Effective mass along ∇z from the ground state's density, in a face-centred orthorhombic lattice with space group Fmm2

In the infinite continuum, H = −∇² + (∇²√ρ)/√ρ has ground state √ρ, where

ρ = 1 − 0.25 C₁ − 0.4 C₂
C₁ = cos x cos y cos z
C₂ = sin 2z

The coordinates are the phases of the reciprocal basis vectors, in which ∇² = ∂x² + 0.75∂y² + 1.25∂z². For small k along ∇z the lowest band is φ|k|². Bound φ = m/m*, which is also a mean-field condensate's superfluid fraction at this density.

Bounds are rounded outwards (lower ones down, upper ones up). Percentages come from the printed numbers.

For periodic u, the state √ρ exp(iκ(z + u)) has energy κ²J, where J = ⟨ρ|∇(z + u)|²⟩ is a mean over the cell. The best u is exact to order κ², so φ = min J/1.25. Subdividing the cell proves 0.41 ≤ ρ ≤ 1.59, so φ ≥ 0.41. By Cauchy–Schwarz, any conserved current also gives a lower bound. A uniform one gives φ ≥ 1/⟨1/ρ⟩ ≥ 0.90, and straight streamlines (Leggett) the mean of each line's harmonic mean, φ ≥ 0.90. At fixed z, ρ averages to 1 − 0.4 sin 2z, so the best u(z) gives the harmonic mean of that, φ ≤ 0.917.

Any u has a residual r = ∇·ρ∇(z + u), and correcting it would lower J by exactly ⟨r (−∇·ρ∇)⁻¹ r⟩. Replacing ρ there by its extremes puts the minimum between J − R/0.41 and J − R/1.59, where R = ⟨r (−∇²)⁻¹ r⟩. These nine waves are needed, with −∇²f = tf:

wave | t | mean square
f₁ = cos x cos y sin z | 3 | 1/8
f₂ = cos 2z | 5 | 1/2
f₃ = cos x cos y cos z | 3 | 1/8
f₄ = sin 2z | 5 | 1/2
f₅ = cos 2y sin 2z | 8 | 1/4
f₆ = cos 2x sin 2z | 9 | 1/4
f₇ = cos 2x cos 2y sin 2z | 12 | 1/8
f₈ = cos x cos y cos 3z | 13 | 1/8
f₉ = sin 4z | 20 | 1/2

∇z·∇C₁ = −1.25 f₁ and ∇z·∇C₂ = 2.5 f₂. So u = 0 has r = 0.3125 f₁ − f₂ and R = 0.3125²×(1/8)/3 + 1²×(1/2)/5 ≈ 0.10407, giving 0.796 ≤ φ ≤ 0.948, which gains nothing from below. Next vary u in f₁ and f₂.

−∇·(C₁∇f₁) = (5/16) f₄ + (1/2) f₅ + (9/16) f₆ + (3/4) f₇
−∇·(C₂∇f₁) = (1/4) f₃ − (11/4) f₈
−∇·(C₁∇f₂) = (5/4) f₃ + (15/4) f₈
−∇·(C₂∇f₂) = 5 f₉

With coefficients c₁ and c₂, J = 1.25 − 0.078125 c₁ + c₂ + 0.375 c₁² + 2.5 c₂². Near its minimum, u = 0.1 f₁ − 0.2 f₂ has J ≈ 1.14594 and
r = 0.0125 f₁ − 0.0525 f₃ + 0.0078125 f₄ + 0.0125 f₅ + 0.0140625 f₆ + 0.01875 f₇ − 0.2975 f₈ − 0.4 f₉.
Then R ≈ 0.00499 (its largest parts being 80% from f₉, 17% from f₈ and 2.3% from f₃), so 0.9070 ≤ φ ≤ 0.9143. The best u has the symmetry of ∇z·∇ρ, and all such waves up to a cutoff give:

symmetrized waves in u | J/1.25 ≤ | φ ≥ | φ ≤ | width/(1 − φ) | time
6 with t ≤ 5 | 0.9167 | 0.9070 | 0.9142 | 8.2% | 0.9 ms
15 with t ≤ 11 | 0.9167 | 0.9070 | 0.9142 | 8.2% | 0.8 ms
39 with t ≤ 21 | 0.91250 | 0.91191 | 0.91235 | 0.50% | 1 ms
90 with t ≤ 41 | 0.91240 | 0.91201 | 0.91230 | 0.33% | 2 ms
204 with t ≤ 73 | 0.912228 | 0.912208 | 0.912223 | 0.017% | 4 ms
457 with t ≤ 129 | 0.91221849 | 0.91221831 | 0.91221845 | 0.00016% | 12 ms

So 1.09622865 ≤ m*/m ≤ 1.09622882. Second order in ρ − 1 gives 1 − 0.10407/1.25, which is provably too high, by about 5.2% of 1 − φ. Along ∇x, φ lies in [0.9972, 0.9973], so that direction is lighter. Along ∇y, φ lies in [0.9979, 0.9980], so that direction is lighter.

Changing the modulation gives:

ρ | second order | certified φ
1 − 0.125 C₁ − 0.2 C₂ | 0.9792 | [0.9789, 0.9790]
1 − 0.4 C₂ | 0.9200 | [0.9165, 0.9166]
1 − 0.25 C₁ | 0.9967 | [0.9967, 0.9968]